Three polarized electrons on a sphere around a monopole

Three polarized electrons move on a continuous sphere of radius R = 8 bohr, pierced evenly by seven flux quanta (all Landau levels, no Zeeman term). In units of R and ħ²/mR², and with kinetic momenta π, H = Σ½πᵢ² + ΣV over three pairs, with V = 8/r along the chord r. E is the lowest level with L = 5/2.

Bounds are rounded outwards (lower ones down, upper ones up). Gaps come from the printed numbers.

Shells l = 7/2, 9/2, 11/2, 13/2, … have energies 1.75, 6.25, 11.75, 18.25, … This symmetry first occurs in the configuration (7/2)³, and has 1, 3, 3, 2, 1, 6, 2, … multiplets at kinetic energies 5.25, 9.75, 14.25, 15.25, 18.75, 19.75, 21.75, … So r ≤ 2 gives E ≥ 5.25 + 3 × 4 = 17.25.

In Legendre polynomials 1/r = ΣPₖ and r = 4/3 − (4/5)P₁ − (4/21)P₂ − (4/45)P₃ − (4/77)P₄ − … By exchange symmetry and angular momentum J, that state and the first of some other symmetries have these numbers of pairs.
pair | J | ⟨1/r⟩ = ⟨P₀⟩ + ⟨P₁⟩ + … | ⟨r⟩ | L = 5/2 | L = 3/2 | L = 7/2 | L = 9/2
(7/2)², antisymmetric | 0 | 1 − 7/9 + 7/15 − 7/33 + 7/99 + … = 8/15 | 32/17 | 0 | 0 | 3/4 | 0
(7/2)², antisymmetric | 2 | 1 − 17/27 + 49/225 − 1/99 − 7/297 + … ≈ 0.56218 | 1.7974 | 11/6 | 9/14 | 5/12 | 13/42
(7/2)², antisymmetric | 4 | 1 − 23/81 − 7/45 + 101/1089 + 7/891 + … ≈ 0.65303 | 1.5817 | 2/11 | 33/14 | 3/4 | 150/77
(7/2)², antisymmetric | 6 | 1 + 7/27 − 7/45 − 119/1089 − 7/297 + … ≈ 0.96878 | 1.1666 | 65/66 | 0 | 13/12 | 49/66
For L = 5/2, first order is 5.25 + 8 × (1.0307 + 0.1187 + 0.9541), so E ≤ 22.078. Bazley's V ≥ Π(ΠV⁻¹Π)⁻¹Π, with Π projecting on this configuration, puts 1/⟨r⟩ for ⟨1/r⟩, giving 5.25 + 8 × (1.0200 + 0.1150 + 0.8442) ≈ 21.084, but the untouched levels start at 9.75, so only that much is proved.

Projecting V + c on all products under a kinetic cut leaves the others above cut − 3c. For example 1/(V + 10.1) ≈ 0.0597 − 0.0172P₁ − 0.00975P₂ − 0.00624P₃ − … Against Rayleigh–Ritz there, relative to the Coulomb shift 16.0:
cut | multiplets | c | lower | upper | gap | time
14.25 | 4 | 0 | 14.250 | 21.320 | 44% | 40 ms
19.75 | 10 | 0 | 19.750 | 21.224 | 9.2% | 50 ms
25.25 | 21 | 1.3 | 21.2027 | 21.2106 | 0.049% | 0.19 s
36.25 | 47 | 5 | 21.2055 | 21.2079 | 0.015% | 0.46 s
51.75 | 103 | 10.1 | 21.2062 | 21.2073 | 0.0069% | 1.7 s
At the last cut c = 0 would give 21.2057. Altogether 21.2062 ≤ E ≤ 21.2073. In the trial state's main configurations, the projected (and trial) state has weight 0.893 (0.892) in (7/2)³, 0.098 (0.098) in (7/2)²(9/2) and 0.008 (0.008) in (7/2)(9/2)², and its pairs average P₁ ≈ −0.367 (−0.367), P₂ ≈ −0.018 (−0.018) and P₃ ≈ 0.037 (0.037).

The same method encloses those other symmetries' lowest levels.
symmetry | first in | first order | lowest level | against E
L = 3/2 | (7/2)³ | 5.25 + 8 × (0.3614 + 1.5393) ≈ 20.456 | [20.30830, 20.30862] | 0.89758 to 0.89900 below
L = 7/2 | (7/2)³ | 5.25 + 8 × (0.4000 + 0.2342 + 0.4898 + 1.0495) ≈ 22.638 | [21.6670, 21.6691] | 0.4597 to 0.4629 above
L = 9/2 | (7/2)³ | 5.25 + 8 × (0.1740 + 1.2721 + 0.7192) ≈ 22.572 | [21.6364, 21.6377] | 0.4291 to 0.4315 above